Closed-form bounds for a benzenoid C₃₄H₂₀ hydrocarbon of eight rings in the Hubbard model

The molecule is C₃₄H₂₀, with the SMILES c1ccc2cc3c(ccc4cc5cc6c7ccccc7c7ccccc7c6cc5cc43)cc2c1. Its 34 carbons, numbered in that order, have one π orbital each, and the 41 bonds are 1–2–…–31, 32–33–34, 1–34, 4–33, 6–31, 7–32, 10–31, 12–29, 14–27, 15–20 and 21–26. The Hamiltonian is H = −t Σ hᵢⱼ + U Σ nᵢ↑nᵢ↓, where hᵢⱼ = Σσ (c†ᵢσ cⱼσ + h.c.) hops along a bond. Here t = 1 and U = 2.4, so energies are in units of t.

We bracket E₀, the lowest energy of this finite lattice model with 34 π electrons, from the bond graph and its spectrum. Working figures are rounded, while bounds come from interval arithmetic.

Bounds are rounded outwards (lower ones down, upper ones up), and working figures to the nearest. Gaps and percentages come from the printed bounds.

The graph is bipartite, with the 17 atoms 1, 3, 5, 7, 9, 11, 13, 15, 17, 19, 21, 23, 25, 27, 29, 31 and 33 on one sublattice and 17 on the other, so by Lieb's theorem the ground state has spin 0. Its adjacency matrix A has no zero eigenvalues, and the eigenvalues are ±x, where y = x² solves y¹⁷ − 41y¹⁶ + 758y¹⁵ − … − 1849 = 0. So x = 2.5804, 2.4731, 2.2415, 1.9866, 1.9711, 1.6639, 1.5143, 1.3849, 1.3394, 1.3064, 1.1582, 1.0756, 0.9320, 0.7616, 0.7416, 0.4864 and 0.3941. Dropping the repulsion gives E₀ ≥ −2Σx ≥ −48.023.

At half filling the repulsion equals 1.2Σ(nᵢ − 1)². Shared equally among each atom's bonds, it leaves 41 dimers, whose lowest states are singlets at w/2 − √(w²/4 + 4), with w the mean of 2.4/degree over the two ends.

degrees | bonds | w | energy ≥
2 and 2 | 10 | 6/5 | −1.4881
2 and 3 | 20 | 1 | −1.5616
3 and 3 | 11 | 4/5 | −1.6397

These add up to −64.1497, worse than dropping the repulsion. Give each atom all of its repulsion and half of each hop. Its d neighbours act as one orbital with hopping √d/2, so that star's lowest energy is 0.6 − √(0.36 + d). With 20 of degree 2 and 14 of degree 3, E₀ ≥ −20×0.9363 − 14×1.2331 = −35.9894.

Langer and Mattis's bound splits H − 20.4 by spin, into two copies of Tσ + 0.6Σsᵢ(nᵢσ − ½), where Tσ is one spin's hopping and sᵢ = 2nᵢ,−σ − 1 = ±1 is conserved. With s the diagonal matrix of those signs, each is at least −½tr√(A² + 0.36 − 0.6(As + sA)). Changing sign on one sublattice reverses only the last term, so by concavity it can be dropped:
E₀ ≥ 20.4 − tr√(A² + 0.36) ≈ 20.4 − 2(2.6492 + 2.5448 + 2.3204 + 2.0752 + 2.0604 + 1.7688 + 1.6288 + 1.5093 + 1.4676 + 1.4376 + 1.3044 + 1.2316 + 1.1084 + 0.9696 + 0.9539 + 0.7724 + 0.7179) = −32.6406, and the certified bound is E₀ ≥ −32.641.

For upper bounds, let the two spins fill the negative levels of −A with opposite staggered potentials ±Δ. At Δ = 0.4, with ω = √(x² + Δ²), each eigenvalue ±x contributes −x²/ω to the hopping energy and Δ/ω to the total staggered moment.

x | eigenvalues | ω | x²/ω | Δ/ω
2.5804 | 2 | 2.6112 | 2.5500 | 0.1532
2.4731 | 2 | 2.5052 | 2.4414 | 0.1597
2.2415 | 2 | 2.2769 | 2.2067 | 0.1757
1.9866 | 2 | 2.0265 | 1.9475 | 0.1974
1.9711 | 2 | 2.0113 | 1.9317 | 0.1989
1.6639 | 2 | 1.7113 | 1.6178 | 0.2337
1.5143 | 2 | 1.5662 | 1.4641 | 0.2554
1.3849 | 2 | 1.4415 | 1.3305 | 0.2775
1.3394 | 2 | 1.3979 | 1.2833 | 0.2861
1.3064 | 2 | 1.3663 | 1.2491 | 0.2928
1.1582 | 2 | 1.2253 | 1.0948 | 0.3265
1.0756 | 2 | 1.1476 | 1.0081 | 0.3486
0.9320 | 2 | 1.0142 | 0.8565 | 0.3944
0.7616 | 2 | 0.8603 | 0.6742 | 0.4650
0.7416 | 2 | 0.8426 | 0.6527 | 0.4747
0.4864 | 2 | 0.6297 | 0.3757 | 0.6352
0.3941 | 2 | 0.5615 | 0.2766 | 0.7124

The hopping energy is −45.9214, and the moment per atom is m = 0.32866. Each atom's double occupancy is (1 − mᵢ²)/4, and uneven moments only lower the total, so this spin-density wave's repulsion is at most 20.4(1 − m²) ≈ 18.1964, and E₀ ≤ −27.724. A self-consistent unrestricted determinant reaches −27.783, with |n↑ − n↓| = 0.46 (11), 0.45 (32), 0.44 (30), 0.43 (5), 0.42 (13, 28), 0.41 (8, 9), 0.37 (3, 34), 0.33 (1, 2), 0.29 (16, 19, 22, 25, 31), 0.28 (6, 10), 0.27 (7, 14, 17, 18, 23, 24, 27), 0.26 (12, 29), 0.25 (4, 33) and 0.23 (15, 20, 21, 26) on the atoms in brackets.

The free determinant Φ can also be mixed with Σ(nᵢ↑ − ½)(nᵢ↓ − ½)Φ. Φ's bond orders pᵢⱼ = (sign A)ᵢⱼ run from 0.419 on 20–21 to 0.789 on 8–9. Before rounding, they have Σp⁴ = 5.653 over all pairs and Σp³ = 8.806 over bonds. By Wick's theorem the new state has norm² v = (34 + 2×5.653)/16 = 2.832, and lies (48.022 + 2×8.806)/(4v) = 5.794 above Φ. This two-state mixture has about −27.622 + 2.897 − √(2.897² + 5.76v), and gives E₀ ≤ −29.695.

With the two-state mixture, −32.641 ≤ E₀ ≤ −29.695, a gap of 9.9% of that state's binding energy from separate atoms. Redoing the closed-form constructions at other U, with Δ retuned (to 0, the free determinant, for U ≤ 2), gives:

U | E₀ ≥ | ≤ spin-density wave | ≤ two-state mixture | gap to the best of these
0.5 | −44.019 | −43.772 | −43.892 | 0.29%
1 | −40.484 | −39.522 | −39.975 | 1.3%
2 | −34.617 | −31.022 | −32.565 | 6.3%
4 | −26.319 | −18.767 | −18.453 | 40%
8 | −17.148 | −10.004 | 9.105 | 71%
16 | −9.689 | −5.092 | 63.796 | 90%